How a potential on Cl1 polarizes the rest of ClCHCHCHCH₂

C₄H₅Cl is the planar all-trans zigzag Cl–CH–CH–CH–CH₂, numbered 1 to 5 in that order. Its chain bonds lie in the yz plane at ±30° to +y, with the even atoms towards +z, and all its angles are 120°. It has Cl1–C2 = 1.74, C2–C3 = 1.35, C3–C4 = 1.46, C4–C5 = 1.35 and C–H = 1.09 Å. Ĥ is the Coulomb Hamiltonian of 6 π electrons (40 more are frozen) in 5 orbitals: π₁² π₂² π₃² of Hartree–Fock (RHF) in cc-pVDZ, and the 2 virtual π combinations closest to the STO-3G space. Its rounded integrals define a finite-basis problem, not the continuum one. Energies are in Eh, with totals counted from E(RHF) = −613.852 Eh. The Fock levels are π₁ −0.513 (57% on Cl1), π₂ −0.435 (32% on C4), π₃ −0.320 (29% on C5), π₄ 0.196 and π₅ 0.362 (36% on C4). Percentages are uncertified weights of orbitals on atoms and, below, of vectors in excitations i → a of the RHF determinant (only the largest are listed).

ψ is the lowest of 50 ¹A′ states (in Cs), with energy E₀. Let O_b be the number of π electrons on atom b, in Löwdin-orthogonalized projections of the valence STO-3G functions. Adding −εO_a to Ĥ, where a is Cl1, changes ⟨O_b⟩ by εR_b to first order. Bound R_b, first when b is C5. Bounds are rounded outwards. Widths are taken from the printed bounds; other table entries, intermediate steps and diagnostics use unrounded values.

As an exception, the self-response's ratio to the uncoupled one comes from the printed numbers. Its range is rounded outwards.

R_b = 2⟨f|K⁻¹|g⟩, where K = Ĥ − E₀, and f and g are the parts of O_aψ and O_bψ orthogonal to ψ. An untimed diagonalization, then verified, supplies ψ and the gap in K ⪰ Δ for each symmetry in which f has a part:
symmetry | states | lowest state | Δ | f consists of | ‖f‖ | ‖g‖ | ⟨f, g⟩
¹A′ | 49 | 24% π₃² → π₄² | 0.330 | 45% π₁ → π₄ and 21% π₂ → π₄ | 0.1987 | 0.5602 | −0.0034

For any x and y, with residuals r = f − Kx and s = g − Ky, J = ⟨f, y⟩ + ⟨x, s⟩ is off by ⟨r|K⁻¹|s⟩. As ‖2K⁻¹ − 1/Δ‖ ≤ 1/Δ, R_b lies in 2J + (⟨r, s⟩ ± ‖r‖‖s‖)/Δ (Barnsley–Robinson). With x = y = 0 this is (−0.003392 ± 0.1987×0.5602)/0.330 ≈ [−0.35, 0.33]. Taking x = f/ω, with f's mean excitation energy ω = 0.497, and y likewise, gives −0.0258 + (−0.001066 ± 0.03043×0.09267)/0.330 ≈ [−0.038, −0.020]. Later rows make J stationary in larger spaces: the span of O_cψ over all atoms c, or excitations of the determinant. Widths are relative to the uncertified R_b = −0.0314.
x and y | dimension | ms | 2J | centre shift | ± | R_b | relative width | R_a
x = y = 0 | 0 | 0.6 | 0 | −0.01 | 0.337 | [−0.35, 0.33] | 2170% | [0.00, 0.24]
x ∝ f, y ∝ g | 1 | 0.5 | −0.0258 | −0.0032 | 0.0085 | [−0.038, −0.020] | 57% | [0.1588, 0.1645]
span of all O_cψ | 4 | 0.8 | −0.0316 | 0.00004 | 0.00262 | [−0.0342, −0.0289] | 17% | [0.1609, 0.1638]
singles | 6 | 0.6 | −0.031 | −0.001 | 0.087 | [−0.12, 0.06] | 573% | [0.139, 0.217]
up to doubles | 27 | 0.6 | −0.032 | 0.001 | 0.06 | [−0.10, 0.03] | 414% | [0.150, 0.194]
up to triples | 43 | 0.7 | −0.03145 | 0.000041 | 0.000253 | [−0.03167, −0.03115] | 1.7% | [0.1616, 0.1645]

The 4 vectors made from the correlated ψ give an interval 25 times narrower than the 27 excitations of the determinant.

For all atoms, beside the uncertified sum over uncoupled RHF orbitals:
b | bonds from Cl1 | ⟨f, g⟩ | uncoupled | x ∝ f, y ∝ g | span of all O_cψ | up to triples | first of all the trial spaces to fix the sign
Cl1 | 0 | 0.0395 | 0.126 | [0.1588, 0.1645] | [0.1609, 0.1638] | [0.1616, 0.1645] | x ∝ f, y ∝ g
C2 | 1 | −0.0240 | −0.013 | [−0.062, −0.041] | [−0.0518, −0.0453] | [−0.0505, −0.0477] | x ∝ f, y ∝ g
C3 | 2 | −0.0122 | −0.087 | [−0.093, −0.074] | [−0.0890, −0.0831] | [−0.0871, −0.0854] | x ∝ f, y ∝ g
C4 | 3 | 0.0001 | 0.001 | [−0.005, 0.010] | [0.0013, 0.0063] | [0.00342, 0.00401] | span of all O_cψ
C5 | 4 | −0.0034 | −0.027 | [−0.038, −0.020] | [−0.0342, −0.0289] | [−0.03167, −0.03115] | x ∝ f, y ∝ g

Alternation of the sign with the number of bonds provably fails at C3, C4 and C5. By the best bounds on R_a, the self-response is 1.28 to 1.30 times the uncoupled one.